The electron repulsion of NH₂CHCHCHCHCHNH from density matrices under an energy cap

C₅H₈N₂ is the planar all-trans zigzag NH₂–CH–CH–CH–CH–CH–NH, numbered 1 to 7 in that order. Its chain bonds lie in the yz plane at ±30° to +y, with the even atoms towards +z, and all its angles are 120°, with the zigzag continued by the H on N7. It has N1–C2 = 1.37, C2–C3 = 1.37, C3–C4 = 1.44, C4–C5 = 1.37, C5–C6 = 1.45, C6–N7 = 1.28, N–H = 1.01 and C–H = 1.09 Å. Ĥ is the Coulomb Hamiltonian of 8 π electrons (44 more are frozen) in 7 orbitals: π₁² π₂² π₃² π₄² of Hartree–Fock (RHF) in cc-pVDZ, and the 3 virtual π combinations closest to the STO-3G space. Its rounded integrals define a finite-basis problem, not the continuum one. Energies are in mEh, with totals counted from E(RHF) = −302.859 Eh. The Fock levels are π₁ −515 (52% on N1), π₂ −459 (32% on C6), π₃ −382, π₄ −260 (27% on C5), π₅ 186 (25% on C4), π₆ 323 (27% on C6) and π₇ 421. Percentages are uncertified weights of orbitals on atoms and, below, of vectors in excitations i → a of the RHF determinant (only the largest are listed).

ψ is the lowest of 490 ¹A′ states (in Cs), and A is the electron repulsion, Σ1/r_ij over pairs of the 8 active electrons (in Eh). Operators are projected on these states. Enclose ⟨A⟩ in ψ by semidefinite programs over the 665 elements of the one- and two-electron density matrices, given the electron number N, the spin S and an upper bound U on the energy. Bounds are rounded outwards. Widths are taken from the printed bounds; other table entries, intermediate steps and diagnostics use unrounded values.

On the ¹A′ states, verified factorizations give A₋ = 5.76 ≤ A ≤ A₊ = 8.9. Every state has ⟨O†O⟩ ≥ 0 for O ~ aa (D), a†a† (Q) and a†a (G), and ⟨O†O + OO†⟩ ≥ 0 for aaa (T1). For O ~ a†a that keep its spin and spatial symmetry, the eigenstate ψ also obeys 21 Brillouin equations ⟨[Ĥ, O]⟩ = 0 (B) and, being the lowest, stability, ⟨[O†, [Ĥ, O]]⟩ ≥ 0 (St). So ⟨A⟩ lies between the extremes of A over all density matrices that pass these tests and have ⟨Ĥ⟩ ≤ U; no gap is needed. With U = −74.18, from full CI, verified dual solutions give these intervals, whose widths are in units of 0.118, the distance from RHF's 6.007 to the uncertified true 5.889:
conditions | largest block | seconds | energy ≥ | ⟨A⟩ | width
D and occupations ≤ 2 | 28 | 0.74 | −2830 | [2.43, 6.05] | 31
DQ | 28 | 0.99 | −420 | [4.69, 5.97] | 11
DQG | 49 | 2.7 | −79.3 | [5.847, 5.918] | 0.60
DQG + B | 49 | 3.0 | −79.3 | [5.853, 5.909] | 0.47
DQG + T1 | 112 | 9.0 | −75.04 | [5.873, 5.902] | 0.25
DQG + T1 + B | 112 | 8.5 | −75.04 | [5.876, 5.899] | 0.19

B removes 21% of the DQG width. It cannot raise the energy bound, since the relaxed set is closed under orbital rotations. T1 takes the distance from that bound to U from 5.12 to 0.86, for which a square-root law predicts a width of 0.071×√(0.86/5.12) ≈ 0.029; it is 0.029. Keeping occupations between 0 and 2, DQG + B gives [5.835, 5.912] without D, [5.81, 5.92] without Q and [4.71, 5.94] without G.

On states of this N and S, with the squares O†O sorted by O's spin, the DQG certificates read, with rounded multipliers, A − 5.847 ⪰ 0.00295(U − Ĥ) + squares, whose mean in ψ includes 26% from triplet G, 26% from singlet G and 24% from singlet D; and 5.918 − A ⪰ 0.00399(U − Ĥ) + squares, whose mean in ψ includes 31% from singlet G, 27% from triplet G and 19% from singlet Q. DQG's extreme one-electron density matrices (uncertified) differ most in:
element | at the minimum | in ψ | at the maximum
π₃–π₅ | −0.022 | 0.009 | 0.085
π₄–π₅ | 0.014 | 0.067 | 0.082
π₅ | 0.146 | 0.104 | 0.085
π₄–π₆ | −0.047 | 0.001 | 0.012
The minimum has |⟨[Ĥ, O]⟩| = 58 for the rotation of π₃ into π₅, and a violated doublet T1 condition, led by a(π₂) a(π₇) a(π₅). The maximum has |⟨[Ĥ, O]⟩| = 71 for the rotation of π₃ into π₅, and a violated doublet T1 condition, led by a(π₃) a(π₃) a(π₇).

Looser caps give these intervals, beside the extremes over genuine states under the same cap:
cap U | all ¹A′ states (uncertified) | DQG | DQG + B | DQG + B + St
none | – | [5.72, 8.90] | [5.74, 8.86] | [5.74, 6.98]
0 (RHF) | [5.79, 6.06] | [5.77, 6.07] | [5.79, 6.02] | [5.79, 6.01]
−69.5 (CISD) | [5.859, 5.924] | [5.836, 5.934] | [5.844, 5.921] | [5.844, 5.921]
−74.18 (full CI) | [5.8876, 5.8904] | [5.847, 5.918] | [5.853, 5.909] | [5.853, 5.909]

With no cap, B and St leave 39% of DQG's interval, and B alone 98%. The RHF value, 6.0074, is first excluded by DQ, and DQG + T1 + B proves that correlation in this space lowers ⟨A⟩ by 0.108 to 0.132 Eh.